Effective mass along ∇y from the ground state's density, in an orthorhombic lattice with space group Pnnm

In the infinite continuum, H = −∇² + (∇²√ρ)/√ρ has ground state √ρ, where

ρ = 1 + 0.3 C₁ − 0.6 C₂ − 0.6 C₃
C₁ = cos x cos y
C₂ = cos x cos z
C₃ = sin x sin y cos z

The coordinates are the phases of the reciprocal basis vectors, in which ∇² = ∂x² + 0.75∂y² + 1.25∂z². For small k along ∇y the lowest band is φ|k|². Bound φ = m/m*, which is also a mean-field condensate's superfluid fraction at this density.

Bounds are rounded outwards (lower ones down, upper ones up). Percentages come from the printed numbers.

For periodic u, the state √ρ exp(iκ(y + u)) has energy κ²J, where J = ⟨ρ|∇(y + u)|²⟩ is a mean over the cell. The best u is exact to order κ², so φ = min J/0.75. Subdividing the cell proves 0.08 ≤ ρ ≤ 1.92, so φ ≥ 0.08. By Cauchy–Schwarz, any conserved current also gives a lower bound. A uniform one gives φ ≥ 1/⟨1/ρ⟩ ≥ 0.75, and straight streamlines (Leggett) the mean of each line's harmonic mean, φ ≥ 0.91. At fixed y, ρ averages to 1, so no u(y) improves on φ ≤ 1.

Any u has a residual r = ∇·ρ∇(y + u), and correcting it would lower J by exactly ⟨r (−∇·ρ∇)⁻¹ r⟩. Replacing ρ there by its extremes puts the minimum between J − R/0.08 and J − R/1.92, where R = ⟨r (−∇²)⁻¹ r⟩. These twelve waves are needed, with −∇²f = tf:

wave | t | mean square
f₁ = cos x sin y | 1.75 | 1/4
f₂ = sin x cos y cos z | 3 | 1/8
f₃ = sin y cos z | 2 | 1/4
f₄ = sin 2y | 3 | 1/2
f₅ = sin 2x cos y | 4.75 | 1/4
f₆ = sin 2x cos z | 5.25 | 1/4
f₇ = cos 2x sin y cos z | 6 | 1/8
f₈ = cos 2x sin 2y | 7 | 1/4
f₉ = sin 2y cos 2z | 8 | 1/4
f₁₀ = sin 2x cos 2y cos z | 8.25 | 1/8
f₁₁ = sin 2x cos y cos 2z | 9.75 | 1/8
f₁₂ = cos 2x sin 2y cos 2z | 12 | 1/8

∇y·∇C₁ = −0.75 f₁, ∇y·∇C₂ = 0 and ∇y·∇C₃ = 0.75 f₂. So u = 0 has r = −0.225 f₁ − 0.45 f₂ and R = 0.225²×(1/4)/1.75 + 0.45²×(1/8)/3 ≈ 0.01567, giving 0.738 ≤ φ ≤ 0.990, which gains nothing from below. Next vary u in f₁ and f₂.

−∇·(C₁∇f₁) = (3/8) f₄ + (7/8) f₈
−∇·(C₂∇f₁) = (3/8) f₃ + (11/8) f₇
−∇·(C₃∇f₁) = (1/2) f₆ − (7/8) f₁₀
−∇·(C₁∇f₂) = (13/16) f₆ + (19/16) f₁₀
−∇·(C₂∇f₂) = (11/16) f₅ + (21/16) f₁₁
−∇·(C₃∇f₂) = (3/16) f₄ − (7/16) f₈ + (1/2) f₉ − (3/4) f₁₂

With coefficients c₁ and c₂, J = 0.75 + 0.1125 c₁ + 0.1125 c₂ + 0.4375 c₁² + 0.375 c₂². Near its minimum, u = −0.13 f₁ − 0.15 f₂ has J ≈ 0.7343 and
r = 0.0025 f₁ − 0.02925 f₃ − 0.00225 f₄ − 0.061875 f₅ − 0.0024375 f₆ − 0.10725 f₇ + 0.0735 f₈ − 0.045 f₉ + 0.1216875 f₁₀ − 0.118125 f₁₁ + 0.0675 f₁₂.
Then R ≈ 0.00126 (its largest parts being 19% from f₇, 18% from f₁₀ and 16% from f₅), so 0.958 ≤ φ ≤ 0.979. The best u has the symmetry of ∇y·∇ρ, and all such waves up to a cutoff give:

symmetrized waves in u | J/0.75 ≤ | φ ≥ | φ ≤ | width/(1 − φ) | time
5 with t ≤ 3 | 0.979 | 0.959 | 0.979 | 86% | 1 ms
11 with t ≤ 6 | 0.979 | 0.964 | 0.978 | 60% | 1 ms
29 with t ≤ 12 | 0.9772 | 0.9743 | 0.9770 | 12% | 4 ms
65 with t ≤ 21.75 | 0.97684 | 0.97607 | 0.97680 | 3.1% | 2 ms
144 with t ≤ 38 | 0.97674 | 0.97658 | 0.97673 | 0.64% | 3 ms
320 with t ≤ 66 | 0.976712 | 0.976688 | 0.976711 | 0.099% | 14 ms
611 with t ≤ 102.75 | 0.9767080 | 0.9767041 | 0.9767079 | 0.016% | 52 ms

So 1.0238475 ≤ m*/m ≤ 1.0238516. Second order in ρ − 1 gives 1 − 0.01567/0.75, which is provably too high, by about 10% of 1 − φ. Along ∇x, φ lies in [0.9224, 0.9225], so that direction is heavier. Along ∇z, φ lies in [0.9229, 0.9230], so that direction is heavier.

Changing the modulation gives:

ρ | second order | certified φ
1 + 0.15 C₁ − 0.3 C₂ − 0.3 C₃ | 0.9948 | [0.9946, 0.9947]
1 − 0.6 C₂ − 0.6 C₃ | 0.9888 | [0.9877, 0.9878]
1 + 0.3 C₁ − 0.6 C₃ | 0.9791 | [0.9783, 0.9784]
1 + 0.3 C₁ − 0.6 C₂ | 0.9904 | [0.9896, 0.9897]